Making a bootstrap see the offset charge of a Cooper-pair box with Josephson energy −8 cos φ + 0.5 cos 2φ + sin 3φ

An island has H = 4(n − g)² + V in units of e²/2C, with V = −8 cos φ + 0.5 cos 2φ + sin 3φ and offset charge g = 0.25. The phase has period 2π, and n = −i d/dφ counts Cooper pairs, with no cut-off. Bound the ground energy E₀.

Bounds, including those on ε and the shift, are rounded outwards (lower ones down, upper ones up). Gaps and percentages come from the printed numbers.

The charging energy is 4n² − 2n + 0.25. With u = exp(iφ), n − g has the same commutators as n, so squares alone can't prove more than the ground energy at g = 0. But charges are integers, which makes P = n(n − 1) nonnegative.

The bound that ignores the offset is min ε, where ε is the local energy of any exp F at g = 0. Take
  F = 1.12 cos φ − 0.09 cos 2φ − 0.02 sin 3φ
  ∂F = −1.12 sin φ + 0.18 sin 2φ − 0.06 cos 3φ
  ε = −2.5808 − 2.7136 cos φ − 0.0432 sin φ + 1.5688 cos 2φ + 0.2688 sin 2φ − 0.8064 cos 3φ + 0.28 sin 3φ + 0.0648 cos 4φ − 0.2688 sin 4φ + 0.0432 sin 5φ − 0.0072 cos 6φ
A sum of squares proves ε ≥ −4.52, so E₀ ≥ −4.52. With more harmonics,
  F = 1.2 cos φ − 0.11 cos 2φ − 0.03 sin 2φ + 0.01 cos 3φ − 0.01 sin 3φ
  ε = −2.9876 − 2.1248 cos φ + 0.2544 sin φ + 1.476 cos 2φ − 0.336 sin 2φ − 0.696 cos 3φ + 0.352 sin 3φ + 0.2336 cos 4φ − 0.0912 sin 4φ − 0.0336 cos 5φ + 0.0192 sin 5φ − 0.0036 sin 6φ
Now ε ≥ −4.35, so E₀ ≥ −4.35.

Level L imposes ⟨O†O⟩ ≥ 0 on products of up to L of V's exponentials, or up to L − 1 and one charge, and ⟨O†PO⟩ ≥ 0 on products of up to L − 1. The duals are checked exactly. The gap is the distance to the best upper bound, relative to the shift E₀(g) − E₀(0) ≈ 0.0118.

L | free moments | lower bound without P | with P | gap | seconds
1 | 20 | −4.185 | −4.185 | 4.5 | 0.03
2 | 56 | −4.1450 | −4.1340 | 0.14 | 0.3
3 | 92 | −4.144082 | −4.1323138 | 5.7×10⁻⁴ | 1
4 | 128 | −4.144071287 | −4.132307061 | 1.1×10⁻⁶ | 5

A trial state with |n| ≤ 30 gives E₀ ≤ −4.132307048. At g = 0, the last bound without P and a similar trial state put E₀(0) in [−4.144071287, −4.144071202], so the shift lies in [0.011764141, 0.011764239]. At level 2 the heaviest term with P is about 0.60 O†PO, with O ≈ 0.5 + i − 0.2u − 0.3iu − 0.3u⁻¹ − 0.5iu⁻¹ + 0.1u² + 0.1iu² + 0.1u⁻² + 0.2iu⁻², rounded to tenths and without any smaller terms.

kept at level 3 (selected cases) | lower bound | part of the full gain
no P | −4.14409 | 0%
only ⟨P⟩ ≥ 0 | −4.14409 | 0%
⟨O†PO⟩ with up to one exponential | −4.13319 | 92.6%
everything | −4.13232 | 100%

The last optimum without P has ⟨n⟩ = g and ⟨n(n − 1)⟩ = 0.21, so ⟨P⟩ ≥ 0 by itself doesn't exclude it.

As the offset varies:

g | E₀, from level 3 and a trial state
0.1 | [−4.141858, −4.141835]
0.2 | [−4.135975, −4.135957]
0.3 | [−4.1286447, −4.1286420]
0.4 | [−4.1226821, −4.1226815]
0.5 | [−4.1203951, −4.1203949]